An exciton in a cavity of radius 1.5: a lower bound from the local energy, built term by term

Particles 1 and 2 move with masses 1 and 5 and charges −1 and 1, around a fixed centre. The distances of 1 and 2 from the centre are a and b, and from each other u. Throughout, ∇² stands for Σ∇ᵢ²/mᵢ and ∇f·∇g for Σ∇ᵢf·∇ᵢg/mᵢ, summed over the moving particles. A hard wall confines them to a ≤ 1.5 and b ≤ 1.5. E is the ground-state energy. In units with ħ = 1, in which the Coulomb energy of unit charges at unit distance is 1,
  H = −∇²/2 + V, with V = −1/u.
A large variational calculation gives E ≈ 1.27742 (computed). The task is to prove a lower bound without a basis set.

The configurations are |a − b| ≤ u ≤ a + b, with a ≤ 1.5 and b ≤ 1.5. The cosines of the triangle's angles at 1, 2 and the centre are c₁ = (a² + u² − b²)/(2au), c₂ = (b² + u² − a²)/(2bu) and c = (a² + b² − u²)/(2ab). The lowest state is unique and has no nodes, so it is a function of a, b and u. With Δ = ∇²,
  |∇a|² = 1, |∇b|² = 1/5, |∇u|² = 6/5, ∇a·∇b = 0, ∇a·∇u = c₁, ∇b·∇u = c₂/5, Δa = 2/a, Δb = 2/(5b), Δu = 12/(5u).

The local energy of φ = exp(−S) is
  W = Hφ/φ = V + ΔS/2 − |∇S|²/2.
For any state ψ of this form, integration by parts gives ⟨ψ|H − W|ψ⟩ = ∫|∇ψ − ψ∇φ/φ|²/2 ≥ 0, so E ≥ inf W (Barta's inequality). Here S must be finite inside the region. It may have cusps, but no kink across a surface, which would add a delta function to W. W is concave in the coefficients of S, so optimizing them is a convex problem with one constraint for each configuration, and only a few constraints are active. Adding a multiple of f to S changes W at the rate Δf/2 − ∇S·∇f. It can raise the best bound by at most its coefficient times the sum of these rates, weighted by the active constraints' Lagrange multipliers. Limits are for ε → 0⁺. Where W diverges, the constraint is that its leading coefficient is not negative, and the rates are those of that coefficient. The rates use the printed coefficients. Multipliers and optimized values are only computed. The multipliers add up to 1, apart from those where W diverges, and negligible ones are left out. “Proved” means that W ≥ the bound, with its denominators cleared, was verified rigorously for all configurations by Bernstein subdivision. Proved bounds are rounded down, and the gaps and their percentages come from the bounds and E as printed.

Start with S = αu + β ln(2.25 − a²) + γ ln(2.25 − b²), for which
  W = (6α − 5)/(5u) − 3α²/5 − 3β/(2.25 − a²) + 2αβac₁/(2.25 − a²) − 2(β² + β)a²/(2.25 − a²)² − 3γ/(5(2.25 − b²)) + 2αγbc₂/(5(2.25 − b²)) − 2(γ² + γ)b²/(5(2.25 − b²)²).
With γ = −1, β = −1 and α = 0.84, E ≥ 0.81 is proved, which leaves a gap of 0.47 to the computed E.
At the optimum, the active constraints are:
  (1) a = 0.8, b = 0.8, u = 1.6 (in line on opposite sides of the centre): multiplier 1
  (2) a = ε, b = ε, u = ε (both at the centre, 60° apart as seen from the centre): εW → 6α/5 − 1, multiplier 1.2
  (3) a = 1 − ε, b = 1.5 − ε, u = 1 (particle 2 at the wall, 41° apart as seen from the centre): ε²W → −γ²/10 − γ/10, multiplier 1.1
  (4) a = 1.5 − ε, b = 1 − ε, u = 1 (particle 1 at the wall, 41° apart as seen from the centre): ε²W → −β²/2 − β/2, multiplier 1.1
Constraint (1) lies on a = b, u = 2b, where
  W = (6α − 5)/(10b) − 12(5β + γ)/(5(9 − 4b²)) − 32(5β + γ)b²/(5(9 − 4b²)²) − (α − 8βb/(9 − 4b²))²/2 − (α − 8γb/(9 − 4b²))²/10.

Each new term comes from a scan of simple ones, with constants sized from the variational wave function. Every candidate in turn is added, with all the coefficients roughly optimized, and one is picked by how much of the gap it closes, with a penalty for a long Δf. The other candidates shown are sampled afterwards, favouring those that gain, but leaving out any that beat it or nearly tie. Pairs of the candidates shown are tried too, though some may be skipped. A pair is kept only if it looks clearly better than those tried that include the term picked and have no tiny coefficient. The search also tries dropping a term that it added earlier, or changing any constant in it. These tries are reported only when they are adopted.

Round 1. About 190 candidates are tried for a term δf, including these:
  f = b/(0.2 + b), Δf = 2/(b(1 + 5b)³). It makes εW → δ at a = 1 + ε, b = ε, u = 1, so δ ≥ 0.
  f = a⁴, Δf = 20a².
  f = ln(2 − a + b + u), Δf = −2/(a(2 − a + b + u)) + 2/(5b(2 − a + b + u)) + 12/(5u(2 − a + b + u)) − 2(6 − 5c₁ + c₂)/(5(2 − a + b + u)²). It makes εW → δ/10 at a = 1 + ε, b = ε, u = 1, and εW → −δ/4 at a = ε, b = 1 + ε, u = 1, so δ = 0.
  f = ln(1 + u²), Δf = 36/(5(1 + u²)) − 24u²/(5(1 + u²)²).
  f = ln(1 − a + b + u), Δf = −2/(a(1 − a + b + u)) + 2/(5b(1 − a + b + u)) + 12/(5u(1 − a + b + u)) − 2(6 − 5c₁ + c₂)/(5(1 − a + b + u)²). It makes εW → δ/5 at a = 1 + ε, b = ε, u = 1, and εW → −δ/3 at a = ε, b = 1 + ε, u = 1, so δ = 0.
  f = ln(1 + b² + u²), Δf = 2(21 + 2a² + 17b² + 7u²)/(5(1 + b² + u²)²).
  f = (u − a)²/(5 + a + u), Δf = −4(u − a)/(a(5 + a + u)) + 24(u − a)/(5u(5 + a + u)) + 2(11 − 10c₁)/(5(5 + a + u)) − 2(u − a)²/(a(5 + a + u)²) − 12(u − a)²/(5u(5 + a + u)²) − 4(u − a)/(5(5 + a + u)²) + 2(11 + 10c₁)(u − a)²/(5(5 + a + u)³). It makes εW → −13δ/36 at a = ε, b = 1 + ε, u = 1, so δ ≤ 0.
With all the coefficients optimized again:
  f | rates at (1), (2), (3), (4) | weighted sum | best δ | bound
  b/(0.2 + b) | −0.063, 1, 0, 0 | 1.1 | no gain (meaning under about 1% of what is left to gain)
  a⁴ | 2.6, 0, 0, 0 | 2.6 | 0.026 | 0.87
  ln(1 + u²) | −1.5, 0, 0, 0 | −1.5 | −0.038 | 0.88
  ln(1 + b² + u²) | −1.2, 0, 0, 0 | −1.2 | −0.034 | 0.87
  (u − a)²/(5 + a + u) | −0.14, 0, 0, 0 | −0.14 | −0.40 | 0.85
Keep ln(1 + u²), so that S = αu + β ln(2.25 − a²) + γ ln(2.25 − b²) + δ ln(1 + u²).
With δ = −0.04, γ = −1, β = −1 and α = 0.84, E ≥ 0.87 is proved, which leaves a gap of 0.41.
At the optimum, the active constraints are:
  (1) a = 0.74, b = 0.69, u = 1.43 (in line on opposite sides of the centre): multiplier 0.6
  (2) a = 0.57, b = 0.18, u = 0.39 (in line on the same side of the centre): multiplier 0.4
  (3) a = 1 − ε, b = 1.5 − ε, u = 1 (particle 2 at the wall, 41° apart as seen from the centre): ε²W → −γ²/10 − γ/10, multiplier 2.1
  (4) a = 1.5 − ε, b = 1 − ε, u = 1 (particle 1 at the wall, 41° apart as seen from the centre): ε²W → −β²/2 − β/2, multiplier 1.6
  (5) a = ε, b = ε, u = ε (both at the centre, 60° apart as seen from the centre): εW → 6α/5 − 1, multiplier 0.057
Constraint (2) lies on a = b + ℓ, u = ℓ for some ℓ, where
  W = (6α − 5)/(5ℓ) + 18δ/(5(1 + ℓ²)) − 12δℓ²/(5(1 + ℓ²)²) − 12β/((3 + 2b + 2ℓ)(3 − 2b − 2ℓ)) − 32β(b + ℓ)²/((3 + 2b + 2ℓ)²(3 − 2b − 2ℓ)²) − 12γ/(5(9 − 4b²)) − 32γb²/(5(9 − 4b²)²) − (α + 2δℓ/(1 + ℓ²) − 8β(b + ℓ)/((3 + 2b + 2ℓ)(3 − 2b − 2ℓ)))²/2 − (α + 2δℓ/(1 + ℓ²) + 8γb/(9 − 4b²))²/10.

Round 2. About 190 candidates are tried for a term ηf, including these:
  f = ln(1 + b² + u²).
  f = 1/(5 + a + u), Δf = −2/(a(5 + a + u)²) − 12/(5u(5 + a + u)²) + 2(11 + 10c₁)/(5(5 + a + u)³). It makes εW → −η/36 at a = ε, b = 1 + ε, u = 1, so on its own it needs η ≤ 0.
  f = u(a − b)/(5 + a + b). It makes εW → −7η/180 at a = 1 + ε, b = ε, u = 1, and εW → 7η/36 at a = ε, b = 1 + ε, u = 1, so on its own it needs η = 0.
  f = a²/(0.5 + b + u)², Δf = 6/(0.5 + b + u)² − 4a²/(5b(0.5 + b + u)³) − 24a²/(5u(0.5 + b + u)³) − 8ac₁/(0.5 + b + u)³ + 6a²(7 + 2c₂)/(5(0.5 + b + u)⁴). It makes εW → −16η/135 at a = 1 + ε, b = ε, u = 1, so on its own it needs η ≤ 0.
  f = ln(5 + b² + u²), Δf = 2(105 + 2a² + 17b² + 7u²)/(5(5 + b² + u²)²).
  f = a², Δf = 6.
  f = ln(5 + b + u), Δf = 2/(5b(5 + b + u)) + 12/(5u(5 + b + u)) − (7 + 2c₂)/(5(5 + b + u)²). It makes εW → η/30 at a = 1 + ε, b = ε, u = 1, so on its own it needs η ≥ 0.
The rates are left out, because not all their weighted sums are reliable.
With all the coefficients optimized again:
  f | best η | bound
  ln(1 + b² + u²) | 0.42 | 0.95
  1/(5 + a + u) | no gain
  a²/(0.5 + b + u)² | −0.0089 | 0.88
  ln(5 + b² + u²) | no gain
  a² | 0.029 | 0.89
  ln(5 + b + u) | 1.4 | 0.92
Some of their pairs, including the one that looked best, as ηf + ζg:
  f | g | best η, ζ | bound
  ln(1 + b² + u²) | ln(5 + b² + u²) | 0.49, −0.024 | 0.96
  a²/(0.5 + b + u)² | ln(5 + b + u) | 0.014, 1.6 | 0.92
  1/(5 + a + u) | ln(5 + b + u) | −0.74, 2.0 | 0.92
  u(a − b)/(5 + a + b) | ln(5 + b + u) | 0.40, 2.5 | 1.00
Keep u(a − b)/(5 + a + b) and ln(5 + b + u), so that S = αu + β ln(2.25 − a²) + γ ln(2.25 − b²) + δ ln(1 + u²) + ηu(a − b)/(5 + a + b) + ζ ln(5 + b + u).
With ζ = 2.5, η = 0.4, δ = −0.2, γ = −0.99, β = −1 and α = 0.5, E ≥ 0.99 is proved, which leaves a gap of 0.29.
At the optimum, the active constraints are:
  (1) a = 0.75, b = 0.53, u = 1.28 (in line on opposite sides of the centre): multiplier 0.649993
  (2) a = 0.23, b = 0.62, u = 0.39 (in line on the same side of the centre): multiplier 0.2
  (3) a = 0.35, b = 0.53, u = 0.46 (59° apart as seen from the centre): multiplier 0.15
  (4) a = 1.298, b = 1.498, u = 0.2 (in line on the same side of the centre): multiplier 0.000007
  (5) a = 1.5 − ε, b = 1 − ε, u = 1 (particle 1 at the wall, 41° apart as seen from the centre): ε²W → −β²/2 − β/2, multiplier 1.9

Round 3. About 190 candidates are tried for a term κf, including these:
  f = ab, Δf = 2a/(5b) + 2b/a.
  f = 1/(0.5 + b + u), Δf = −2/(5b(0.5 + b + u)²) − 12/(5u(0.5 + b + u)²) + 2(7 + 2c₂)/(5(0.5 + b + u)³).
  f = (b − u)²/(2 + a)², Δf = 4(b − u)/(5b(2 + a)²) − 24(b − u)/(5u(2 + a)²) + 2(7 − 2c₂)/(5(2 + a)²) − 4(b − u)²/(a(2 + a)³) + 8c₁(b − u)/(2 + a)³ + 6(b − u)²/(2 + a)⁴.
  f = u²/(3 + u), Δf = 36/(5(3 + u)) − 36u/(5(3 + u)²) + 12u²/(5(3 + u)³).
With all the coefficients optimized again:
  f | rates at (1), (2), (3), (4), (5) | weighted sum | best κ | bound
  ab | −0.11, 3.0, 1.3, −130, 0 | 0.72 | 0.041 | 1.011
  1/(0.5 + b + u) | 0.32, −0.43, −0.20, 39, 0 | 0.092 | 0.049 | 0.999
  (b − u)²/(2 + a)² | −0.18, −0.13, 0.16, −2.0, 0 | −0.12 | −0.65 | 1.047
  u²/(3 + u) | −0.380, 0.754, 0.634, −10.5, 0 | −0.0012 | no gain
Keep (b − u)²/(2 + a)², so that S = αu + β ln(2.25 − a²) + γ ln(2.25 − b²) + δ ln(1 + u²) + ηu(a − b)/(5 + a + b) + ζ ln(5 + b + u) + κ(b − u)²/(2 + a)².
With κ = −0.7, ζ = 3.6, η = 0.9, δ = 0.04, γ = −0.99, β = −1 and α = 0.12, E ≥ 1.04 is proved, which leaves a gap of 0.24.
At the optimum, the active constraints are:
  (1) a = 0.49, b = 0.59, u = 0.64 (72° apart as seen from the centre): multiplier 0.659993
  (2) a = 0.94, b = 0.48, u = 1.42 (in line on opposite sides of the centre): multiplier 0.34
  (3) a = 1.298, b = 1.498, u = 0.2 (in line on the same side of the centre): multiplier 0.000007
  (4) a = 1.5 − ε, b = 1 − ε, u = 1 (particle 1 at the wall, 41° apart as seen from the centre): ε²W → −β²/2 − β/2, multiplier 1.6
  (5) a = ε, b = ε, u = ε² (both at the centre, in the same direction from the centre): ε²W → 6α/5 + 6ζ/25 − 1, multiplier 0.095
  (6) a = 1.5 − ε, b = 1.5 − ε − 0.04ε², u = 0.04ε² (particles 1 and 2 together, both at the wall): ε²W → −β²/2 − γ²/10 + 30α − β/2 − γ/10 + 60ζ/13 − 360κ/49 − 25, multiplier 0.0022

Round 4. The term ln(1 + u²) now adds little, as the others alone can reach 1.043.
Drop it, so that S = αu + β ln(2.25 − a²) + γ ln(2.25 − b²) + ηu(a − b)/(5 + a + b) + ζ ln(5 + b + u) + κ(b − u)²/(2 + a)².
With κ = −0.6, ζ = 3, η = 0.8, γ = −0.99, β = −1 and α = 0.25, E ≥ 1.03 is proved, which leaves a gap of 0.25.
At the optimum, the active constraints are:
  (1) a = 0.431, b = 0.566, u = 0.547 (65° apart as seen from the centre): multiplier 0.589993
  (2) a = 0.89, b = 0.49, u = 1.38 (in line on opposite sides of the centre): multiplier 0.41
  (3) a = 1.298, b = 1.498, u = 0.2 (in line on the same side of the centre): multiplier 0.000007
  (4) a = 1.5 − ε, b = 1 − ε, u = 1 (particle 1 at the wall, 41° apart as seen from the centre): ε²W → −β²/2 − β/2, multiplier 1.7

Round 5. About 190 candidates are tried for a term δf, including these:
  f = a²u, Δf = 12a²/(5u) + 6u + 4ac₁.
  f = 1/(5 + b + u), Δf = −2/(5b(5 + b + u)²) − 12/(5u(5 + b + u)²) + 2(7 + 2c₂)/(5(5 + b + u)³).
  f = bu/(0.5 + b + u)², Δf = 12b/(5u(0.5 + b + u)²) + 2u/(5b(0.5 + b + u)²) + 2c₂/(5(0.5 + b + u)²) − 4b(12 + c₂)/(5(0.5 + b + u)³) − 4u(2 + c₂)/(5(0.5 + b + u)³) + 6bu(7 + 2c₂)/(5(0.5 + b + u)⁴).
  f = (b − u)²/(0.5 + b + u)².
  f = bu/(5 + b + u)², Δf = 12b/(5u(5 + b + u)²) + 2u/(5b(5 + b + u)²) + 2c₂/(5(5 + b + u)²) − 4b(12 + c₂)/(5(5 + b + u)³) − 4u(2 + c₂)/(5(5 + b + u)³) + 6bu(7 + 2c₂)/(5(5 + b + u)⁴).
  f = b², Δf = 6/5.
With all the coefficients optimized again:
  f | rates at (1), (2), (3), (4) | weighted sum | best δ | bound
  a²u | 1.8, −0.22, −150, 0 | 0.97 | 0.034 | 1.064
  1/(5 + b + u) | −0.021, 0.034, 4.2, 0 | 0.0016 | 5.7 | 1.049
  bu/(0.5 + b + u)² | −0.092, 0.0026, −21, 0 | −0.053 | −0.17 | 1.048
  (b − u)²/(0.5 + b + u)² | 0.43, −0.29, 56, 0 | 0.14 | no gain
  bu/(5 + b + u)² | 0.0098, −0.0080, −3.1, 0 | 0.0025 | 2.3 | 1.046
  b² | 0.26, 0.31, −300, 0 | 0.28 | 0.23 | 1.087
Keep b², so that S = αu + β ln(2.25 − a²) + γ ln(2.25 − b²) + ηu(a − b)/(5 + a + b) + ζ ln(5 + b + u) + κ(b − u)²/(2 + a)² + δb².
With δ = 0.2, κ = −0.7, ζ = 2.5, η = 0.87, γ = −0.96, β = −1 and α = 0.334, E ≥ 1.083 is proved, which leaves a gap of 0.19.

So far, S = 0.334u − ln(2.25 − a²) − 0.96 ln(2.25 − b²) + 0.87u(a − b)/(5 + a + b) + 2.5 ln(5 + b + u) − 0.7(b − u)²/(2 + a)² + 0.2b²
gives E ≥ 1.083. The gap is 42% of the first one. Optimized, all the terms give 1.087, and leaving out one that was added earlier would give:
  without u(a − b)/(5 + a + b): 0.91
  without ln(5 + b + u): 0.95
  without (b − u)²/(2 + a)²: 0.83

The search went further. Those steps are left out, as each gained little or was not proved, but they did lead to a better bound. The best one proved is E ≥ 1.101, which leaves a gap of 0.18, and comes from
  S = 0.294u − 0.999 ln(2.25 − a²) − 0.94 ln(2.25 − b²) + 0.63u(a − b)/(5 + a + b) + 2.7 ln(5 + b + u) − 0.54(b − u)²/(2 + a)² + 0.2b² + 0.022a³.